A moment bootstrap for the ionic t–V model on the honeycomb lattice at n = 1/2

Spinless fermions move on an infinite two-dimensional lattice with sites A and B in each cell. Each cell's bonds, with the far end's cell offset in brackets, are A–B, B–A(1,0), B–A(0,1). Each site has three bonds.

  H = Σ_bonds [−t T_ij + V q_i q_j] + Σ_sites ε q_i,

with T_ij = c†_i c_j + h.c. and q_i = n_i − ½. Here t = 1 and V = 2; ε = 0.25 on A; ε = −0.25 on B. There are n = 1/2 fermions per site, or 1 per cell, and e is the ground-state energy per site. Which families of operators raise the lower bound on e most?

Bounds on e are rounded outwards (lower ones down, upper ones up). Gaps and percentages come from the rounded bounds.

For any operators O_a, the matrix ⟨O_a† O_b⟩ is positive semidefinite. The expectation values (moments) of a ground state averaged over the symmetries of H, particle–hole included, obey this. So the least energy of all symmetric moments that do, and that have the given density, is a lower bound, which a sum of squares certifies. Sites are named by position, so B10 is site B of cell (1,0). The equations of motion
  [c(A11), H] = −[c(B01) + c(B10) + c(B11)] + 0.25 c(A11) + 2 [q(B01) + q(B10) + q(B11)] c(A11),
  [c(B00), H] = −[c(A00) + c(A01) + c(A10)] − 0.25 c(B00) + 2 [q(A00) + q(A01) + q(A10)] c(B00)
suggest which O to try.

Positive density matrices on single bonds, kept throughout, give e ≥ −2.2552. At that optimum the amplitudes g = ⟨c†_i c_j⟩ around site A have Σg² = 3 × 0.4983² ≈ 0.745, above Pauli's limit ⟨n⟩(1 − ⟨n⟩) = 0.458 × 0.542 ≈ 0.248. Operators are taken from windows: those of radius 0 to 5, counted in bonds, around the sites A00 B00 A01 hold 3, 8, 17, 28, 43 and 60 sites. Taking as O every c_i and c†_i in the largest window gives −1.5517. With windows of radius 0, 1, 2, 3 and 5 this bound is −1.8181, −1.5806, −1.5628, −1.5558 and −1.5517.

Upper bounds come from trial states. Uncorrelated sites, filled at random so as to minimize just the on-site terms, have energy −0.875. A Hartree–Fock state with about equal densities on equivalent sites gives e ≤ −1.1692. Separate strips holding 11/12 of the bonds, in matrix-product states of bond dimension 50, give e ≤ −1.1459. A gap is the distance from a lower bound to −1.1692, relative to the energy −0.875 + 1.1692 = 0.2942 gained over the uncorrelated sites.

Each round now tries every remaining family and keeps the best. One-site operators fill the window of radius 5, and the others that of radius 4, which has 54 bonds. Here a pair i, j is a bond; a triple i, j, k is any three connected sites; l is two bonds from i. Adjoints are included. The 6-site ρ is the density matrix of the sites B00 A01 B01 A10 B10 A11. A ground state also has ⟨[H, O]⟩ = 0, which is tried for number-conserving O of low degree whose equation needs no new moments. Each entry is the rise of the rounded lower bound, in percent of the distance 0.3825 from −1.5517 to the upper bound, and 0 stands for anything under 0.05.
family | new moments at first | round 1 | round 2 | round 3 | round 4
{n_i, c†_i c_j} | 159 | 80.2 | 0.5 | 0.6 | kept
c_i c_j | 39 | 0.6 | 0 | 0 | 0
q_i c_j | 220 | 93.1 | kept | kept | kept
q_i q_j | 39 | 0 | 0 | 0 | 0.2
c_i c_j c_k | 119 | 0 | 0.1 | 0 | 0
c_i c_l | 121 | 0 | 0 | 0 | 0
6-site ρ | 62 | 45.5 | 0.6 | kept | kept
⟨[H, O]⟩ = 0 | 0 | no equations | 0.1 | 0.1 | 0
Most of what {n_i, c†_i c_j} offered in round 1 is also supplied by q_i c_j. Most of what 6-site ρ offered in round 1 is also supplied by q_i c_j.

In the ladder each row adds to those above it. The last columns are some uncertified means at one optimum. Sums and limits use their unrounded values.
added | moments | largest matrix | seconds for this solve alone | lower bound | gap | q_i on A | q_i on B | T_ij | q_i q_j | Σg² | Pauli's limit
bonds only | 3 | 2 | <0.1 | −2.2552 | 369% | −0.042 | 0.042 | 0.997 | −0.250 | 0.745 | 0.248
c_i | 38 | 60 | <0.1 | −1.5517 | 130% | −0.097 | 0.097 | 0.518 | −0.250 | 0.201 | 0.241
q_i c_j | 258 | 168 | 2 | −1.1956 | 9.0% | −0.310 | 0.310 | 0.386 | −0.179 | 0.112 | 0.154
6-site ρ | 309 | 168 | 2 | −1.1933 | 8.2% | −0.305 | 0.305 | 0.388 | −0.178 | 0.113 | 0.157
{n_i, c†_i c_j} | 459 | 169 | 3 | −1.1911 | 7.4% | −0.318 | 0.318 | 0.385 | −0.178 | 0.111 | 0.149
q_i q_j | 590 | 223 | 6 | −1.1902 | 7.1% | −0.317 | 0.317 | 0.386 | −0.177 | 0.112 | 0.150
all the others at once | 940 | 223 | 10 | −1.1901 | 7.1% | −0.318 | 0.318 | 0.385 | −0.178 | 0.111 | 0.149

From the bound −1.1902 after round 4, leaving out c_i costs 0.0372; q_i c_j costs 0.0347; {n_i, c†_i c_j} costs 0.0031; q_i q_j costs 0.0009; 6-site ρ costs 0.0005.

The gap 0.0209 of the best bound splits among the terms of H by the difference of their uncertified means:
term | coefficient per site | mean in the bound | in the best trial state | part of the gap
q_i on A | 0.125 | −0.31786 | −0.38725 | −0.0087
q_i on B | −0.125 | 0.31786 | 0.38725 | −0.0087
T_ij | −1.5 | 0.38482 | 0.35278 | 0.0481
q_i q_j | 3 | −0.17778 | −0.18107 | −0.0099
These approximate parts add up to 0.0208.

Result: −1.1901 ≤ e ≤ −1.1692, a gap of 7.1%.